Boundary terms in a cluster bound for the ionic Hubbard model on a chain with four-rings, pentagons and four sites per cell at n = 1

Spin-½ electrons move on an infinite one-dimensional lattice with sites A, B, C and D in each cell. Each cell's bonds, with the far end's cell offset in brackets, are of five types:
  α: A–B, C–D
  β: A–C
  γ: B–D
  δ: A–A(1), C–C(1)
  ζ: B–D(1)
Coordination numbers are 4 for A and C, and 3 for B and D.

  H = −Σ_bonds t T_ij + Σ_sites [U d_i + ε n_i],

with T_ij = Σ_σ (c†_iσ c_jσ + h.c.), n_i = n_i↑ + n_i↓ and d_i = n_i↑ n_i↓. Here t = 1 and U = 8; ε = −2 on A and C; ε = 2 on B and D. There is n = 1 electron per site, and e is the ground-state energy per site.

Take the cluster A0 B0 C0 D0 C1 D1, with sites numbered 1 to 6 in that order. Sites are named by position, so B1 is site B of cell 1. Which equalities between the means of equivalent operators raise its lower bound on e most, once the weights of H's own terms are optimized?

Bounds are rounded outwards (lower ones down, upper ones up). Gaps and percentages come from the printed numbers.

Averaging a ground state over the lattice's symmetries keeps its energy and gives equivalent terms equal means. The equivalent sites are A ~ C and B ~ D. So if a cluster operator h has the same total coefficient, for each type of term, as one cell of H − μ Σ n_i, then 4e − 4μ = ⟨h⟩, which is at least the lowest level λ of h over all sectors of particle number and Sᶻ. Each bound has its own best μ, and a cluster's means refer to a mixture of the lowest states of h with the right density. The cluster has the bonds α 12 34 56, β 13, γ 24, δ 35, ζ 26. Equal weights give
  h = −(2/3)(T_12 + T_34 + T_56) − (T_13 + T_24 + T_26) − 2 T_35 + (16/3)(d_1 + d_2 + d_3 + d_4 + d_5 + d_6) − (4/3)(n_1 + n_3 + n_5) + (4/3)(n_2 + n_4 + n_6) − μ[(2/3)(n_1 + n_2 + n_3 + n_4 + n_5 + n_6)],
and e ≥ −0.9310 at μ ≈ 3.04. The largest sector has 400 states. Some of the means that should agree are (uncertified)
  d_1 0.073, d_3 0.149, d_5 0.139;
  n_1 1.052, n_3 1.035, n_5 1.033;
  d_2 0.073, d_4 0.036, d_6 0.032;
  T_12 0.600, T_34 0.335, T_56 0.272.
The optimized weights, at μ = 3.6, round to
  h = −0.52 T_12 − 0.96 T_34 − 0.52 T_56 − T_13 − T_24 − 2 T_35 − T_26 + 0.44 d_1 + 10.08 d_3 + 5.48 d_5 + 8.78 d_2 + 4.08 d_4 + 3.14 d_6 − 0.19 n_1 − 7.01 n_3 − 4 n_5 − 2 n_2 − 0.72 n_4 − 0.48 n_6.
With 0, 1, 2, … electrons the lowest levels are about 0.00, −8.22, −13.18, −16.02, −17.21, −17.67, −17.756, −17.55, −16.03, −12.98, −9.19, −4.11, 3.20. The proved minimum gives e ≥ [−17.7564 + 3.6 × 4]/4 = −0.8391. A separate certificate, not shown, has less rounded coefficients, and its own minimum over all particle numbers gives −0.8390.

Upper bounds come from trial states. Uncorrelated sites, filled at random so as to minimize just the on-site terms, have energy 0. A Hartree–Fock state in a doubled cell (local spins up to 0.45, hardly any net spin) gives e ≤ −0.4082. Matrix-product states of bond dimension 16, 40 and 100 give e ≤ −0.4597, −0.4893 and −0.5013. A gap is the distance from a lower bound to −0.5013, relative to the energy 0.5013 gained over the uncorrelated sites.

If operators F and G are equivalent in the lattice, a multiple of F − G may be added to h, and the best one forces ⟨F⟩ = ⟨G⟩. We write S_i for the spin at i, X_ij = Σ_σ (c†_iσ c_jσ + h.c.) n_i,−σ, Y_ij = Σ_σ (c†_iσ c_jσ + h.c.)(n_i,−σ − n_j,−σ)² and S_ij = ½ c†_i σ c_j + h.c. (σ being the Pauli matrices). For the five types of operator whose means disagree most, among simple ones on up to three orbitals, imposing just the most violated relation gives
  n_3 T_14 − n_1 T_23, with mean 0.279: e ≥ −0.8324;
  T_14 − T_23, with mean 0.266: e ≥ −0.8313;
  X_14 − X_32, with mean 0.256: e ≥ −0.8262;
  n_2 T_14 − n_4 T_23, with mean 0.253: e ≥ −0.8311;
  Y_25 − Y_16, with mean 0.214: e ≥ −0.8352.
Each step below makes such trials and keeps the best, reoptimizing all coefficients. An arrow is a translation, and ~ another symmetry.
step | F | G | their sites | ⟨F⟩, ⟨G⟩ before | both after | lower bound | its rise as a share of the starting gap
1 | X_14 | X_32 | A0 D0 ~ C0 B0 | 0.282, 0.026 | 0.070 | −0.8262 | 3.8%
2 | X_15 | X_51 | A0 C1 ~ C1 A0 | −0.050, −0.169 | −0.119 | −0.8163 | 2.9%
3 | X_31 | X_13 | C0 A0 ~ A0 C0 | 0.484, 0.363 | 0.402 | −0.8116 | 1.4%
4 | X_62 | X_26 | D1 B0 ~ B0 D1 | 0.316, 0.240 | 0.281 | −0.8080 | 1.1%
5 | X_42 | X_24 | D0 B0 ~ B0 D0 | 0.391, 0.320 | 0.352 | −0.8051 | 0.9%
6 | Y_25 | Y_16 | B0 C1 ~ A0 D1 | −0.211, −0.371 | −0.219 | −0.8033 | 0.5%
7 | n_1 S_5·S_6 | n_5 S_1·S_2 | A0 C1 D1 ~ C1 A0 B0 | −0.046, −0.142 | −0.076 | −0.8011 | 0.7%
8 | S_6·S_25 | S_2·S_16 | D1 B0 C1 ~ B0 A0 D1 | −0.053, −0.142 | −0.076 | −0.7970 | 1.2%
9 | T_16 | T_25 | A0 D1 ~ B0 C1 | −0.259, −0.316 | −0.315 | −0.7963 | 0.2%
10 | X_43 | X_21 | D0 C0 ~ B0 A0 | 0.144, 0.097 | 0.116 | −0.7936 | 0.8%
11 | S_4·S_23 | S_2·S_14 | D0 B0 C0 ~ B0 A0 D0 | −0.077, −0.121 | −0.087 | −0.7926 | 0.3%
12 | Y_12 | Y_34 | A0 B0 ~ C0 D0 | 0.334, 0.290 | 0.300 | −0.7907 | 0.6%
13 | S_2·S_34 | S_4·S_12 | B0 C0 D0 ~ D0 A0 B0 | −0.077, −0.103 | −0.089 | −0.7902 | 0.1%
14 | n_3 S_1·S_4 | n_1 S_2·S_3 | C0 A0 D0 ~ A0 B0 C0 | 0.066, 0.033 | 0.040 | −0.7898 | 0.1%
15 | S_5·S_26 | S_1·S_26 | C1 B0 D1 ~ A0 B0 D1 | 0.034, 0.006 | 0.023 | −0.7892 | 0.2%

At step 2 the largest mismatch, 0.162 between Y_25 and Y_16, would have gained 0.0019, against 0.0099 for the one kept.

Optimizing the weights of H's terms imposes 10 relations and gives −0.8390. Whole families, with P_ij = c†_i↑ c†_i↓ c_j↓ c_j↑ + h.c. and R_kij = c†_k↑ c†_k↓ (c_i↓ c_j↑ + c_j↓ c_i↑) + h.c., add to that:
family | more relations | lower bound | share of that gap closed
+ X_ij | 12 | −0.8004 | 11%
+ n_i d_j | 12 | −0.8129 | 7.7%
+ n_i n_j | 4 | −0.8252 | 4.1%
+ Y_ij | 4 | −0.8263 | 3.8%
+ S_k·S_ij | 12 | −0.8266 | 3.7%
+ n_k n_i n_j | 4 | −0.8266 | 3.7%
+ n_k T_ij | 12 | −0.8274 | 3.4%
+ R_kij | 12 | −0.8275 | 3.4%
+ d_k S_i·S_j | 12 | −0.8286 | 3.1%
+ n_k S_i·S_j | 12 | −0.8297 | 2.8%
+ T_ij | 2 | −0.8304 | 2.5%
+ d_k T_ij | 12 | −0.8314 | 2.3%
+ d_i d_j | 4 | −0.8352 | 1.1%
+ S_i·S_j | 4 | −0.8367 | 0.7%
+ P_ij | 4 | −0.8380 | 0.3%
+ the families on up to two orbitals together | 46 | −0.7914 | 14%
+ the families on up to three orbitals together | 122 | −0.7797 | 18%
The first eight families' largest mismatches at the optimized weights are X_14 0.282 against X_32 0.026; n_2 d_5 0.140 against n_6 d_1 0.103; n_2 n_5 0.987 against n_1 n_6 0.943; Y_25 −0.133 against Y_16 −0.347; S_2·S_34 −0.037 against S_4·S_12 −0.156; n_2 n_3 n_4 0.815 against n_1 n_2 n_4 0.767; n_3 T_14 0.209 against n_1 T_23 −0.070; R_412 0.065 against R_234 0.002.
The last row took 12 s from a warm start, and the 15 chosen relations reach 84% of its gain over their starting point.

The gap 0.2784 of the best bound splits among the terms of H by the difference of their uncertified means:
term | coefficient per site | mean in the bound | in the best trial state | part of the gap
d_i on A and C | 4 | 0.1617 | 0.1152 | −0.1860
n_i on A and C | −1 | 1.0877 | 1.0760 | 0.0117
d_i on B and D | 4 | 0.0408 | 0.0275 | −0.0532
n_i on B and D | 1 | 0.9123 | 0.9241 | 0.0118
T_ij on α bonds | −0.5 | 0.4138 | 0.7203 | −0.1533
T_ij on β bonds | −0.25 | 0.6654 | 0.4122 | 0.0633
T_ij on γ bonds | −0.25 | 0.8927 | 0.6058 | 0.0717
T_ij on δ bonds | −0.5 | 1.3026 | 0.4728 | 0.4149
T_ij on ζ bonds | −0.25 | 0.6660 | 0.2759 | 0.0975

Result: −0.7797 ≤ e ≤ −0.5013, a gap of 56%. The lower bound comes from adding the families on up to three orbitals together, by a separate certificate that is not shown. The best mean-field energy found, −0.4082, is too high by 0.0931 to 0.3715.